Grand potential of free fermions on the honeycomb lattice with two types of bond at T = 1/4

The infinite honeycomb lattice has sites A and B in each cell (r₁,r₂). With a bare letter meaning cell 0, the bonds of type 1 are the translates of A–B and A–B(−1,0); those of type 2 are the translates of A–B(0,−1). Spinless fermions hop with the one-particle matrix h, whose elements are −2 on type 1 and −1 on type 2, with site energies 1 measured from the chemical potential. With Boltzmann's constant 1, bound W = 1/2 − T ln 2 − Ω, where Ω is the grand potential per site.

Bounds are rounded outwards (lower ones down, upper ones up), and the gaps between them come from the printed numbers.

Over h's eigenvalues ε, Ω = ⟨ε⟩/2 − T⟨ln 2cosh(ε/2T)⟩. So W is the mean of g(x) = (1/4) ln cosh(2√x) over the spectrum of x = h². As a sum of T ln(1 + x/ν²) over Matsubara frequencies ν, g has derivatives of alternating sign. The largest absolute row sum of h is 6, so x ≤ 36.

Summing the squares in a row of hᵏ gives the diagonal of h²ᵏ.
h²: 2×2² + 2×1² = 10; h⁴: 10² + 4×4² + 5×2² = 184; h⁶: 2×34² + 28² + 20² + 2×12² + 5×8² + 4×6² + 2×4² + 2×2² = 4288; h⁸: 184² + 2×120² + 2×104² + 72² + 4×64² + 5×32² + 8×16² + 4×8² + 4×4² = 113344.

For k = 0, 1, …, the moments mₖ = ⟨xᵏ⟩ begin 1, 10, 184, 4288, 113344, 3226240, 96229888, 2961872896. The means of (36 − x)xᵏ begin 26, 176, 2336, 41024, 854144, 19914752.

A Gauss, Radau or Lobatto rule replaces the spectrum by a few weighted nodes with the same moments up to order K, fixing none, one or both ends of x's range as nodes. The others are the roots of a polynomial that is orthogonal under the weight which vanishes at those ends. The rule integrates a Hermite interpolant of g, whose remainder has one sign, so rules with a node at 0 give lower bounds and the others upper bounds.
K = 1: Lobatto gives (13/18) g(0) + (5/18) g(36), so W ≥ 0.785.
   Gauss gives g(10), so W ≤ 1.408.
K = 2: Radau gives (21/46) g(0) + (25/46) g(92/5), so W ≥ 1.071.
   Radau gives (169/190) g(88/13) + (21/190) g(36) ≈ 1.0030 + 0.3124, so W ≤ 1.316.
K = 3: Lobatto gives (155/438) g(0) + 0.58345 g(146/11) + (47/750) g(36) ≈ 0 + 0.9617 + 0.1771, so W ≥ 1.138.
   Gauss, from the roots of 7x² − 204x + 752, gives 0.7232 g(4.329) + 0.27683 g(24.813) ≈ 0.627 + 0.642, so W ≤ 1.269.
K = 4: Radau, from the roots of 47x² − 1794x + 12856, gives (891/3214) g(0) + 0.56058 g(9.5610) + 0.1622 g(28.61) ≈ 0 + 0.7695 + 0.4057, so W ≥ 1.175.
   Radau, from the roots of 155x² − 3414x + 9184, gives 0.60872 g(3.1368) + 0.35039 g(18.889) + 0.040890 g(36) ≈ 0.4337 + 0.7007 + 0.1156, so W ≤ 1.250.
K = 5: Lobatto, from the roots of 287x² − 8870x + 50832, gives 0.2355 g(0) + 0.5209 g(7.599) + 0.21488 g(23.307) + 0.02870 g(36) ≈ 0 + 0.628 + 0.481 + 0.081, so W ≥ 1.190.
   Gauss, from the roots of 297x³ − 13990x² + 158568x − 285056, gives 0.49866 g(2.2075) + 0.39228 g(14.133) + 0.109057 g(30.7637) ≈ 0.2844 + 0.6694 + 0.2835, so W ≤ 1.238.
K = 6: Radau, from the roots of 4454x³ − 250105x² + 3916326x − 15298792, gives 0.1998 g(0) + 0.460067 g(5.88873) + 0.2606 g(18.18) + 0.07958 g(32.08) ≈ 0 + 0.478 + 0.510 + 0.212, so W ≥ 1.200.
   Radau, from the roots of 17956x³ − 712895x² + 6659214x − 9358688, gives 0.43052 g(1.702) + 0.40334 g(11.60) + 0.14495 g(26.40) + 0.021191 g(36) ≈ 0.207 + 0.617 + 0.347 + 0.060, so W ≤ 1.231.

Gaps are relative to the last row's midpoint, W ≈ 1.21, and some odd K are skipped.
K | W ≥ | W ≤ | gap/W
6 | 1.200 | 1.231 | 2.6%
7 | 1.205 | 1.226 | 1.7%
8 | 1.208 | 1.223 | 1.2%
10 | 1.2116 | 1.2184 | 0.56%
12 | 1.2131 | 1.2165 | 0.28%
14 | 1.2138 | 1.2156 | 0.15%
16 | 1.21425 | 1.21517 | 0.076%
18 | 1.21445 | 1.21495 | 0.041%
20 | 1.21456 | 1.21483 | 0.022%
These rules and 20 exact moments took 0.2 s. The high-temperature series begins 5 − 184/3 + 68608/45 − 2202112/45 ≈ −47468, with growing terms. At K = 8, knowing only x ≤ 72 gives W ≤ 1.225, and having no ceiling W ≤ 1.226, which multiply the gap by 1.1 and 1.2.

The derivatives of ½√x tanh(√x/2T) and of √x alternate too. At K = 20, the first gives the energy −0.8703 ≤ ⟨H − μN⟩ ≤ −0.8687 per site, hence for the entropy s = (⟨H − μN⟩ − Ω)/T, 0.0701 ≤ s ≤ 0.0777. The second gives −0.8809 ≤ Ω ≤ −0.8719 at T = 0.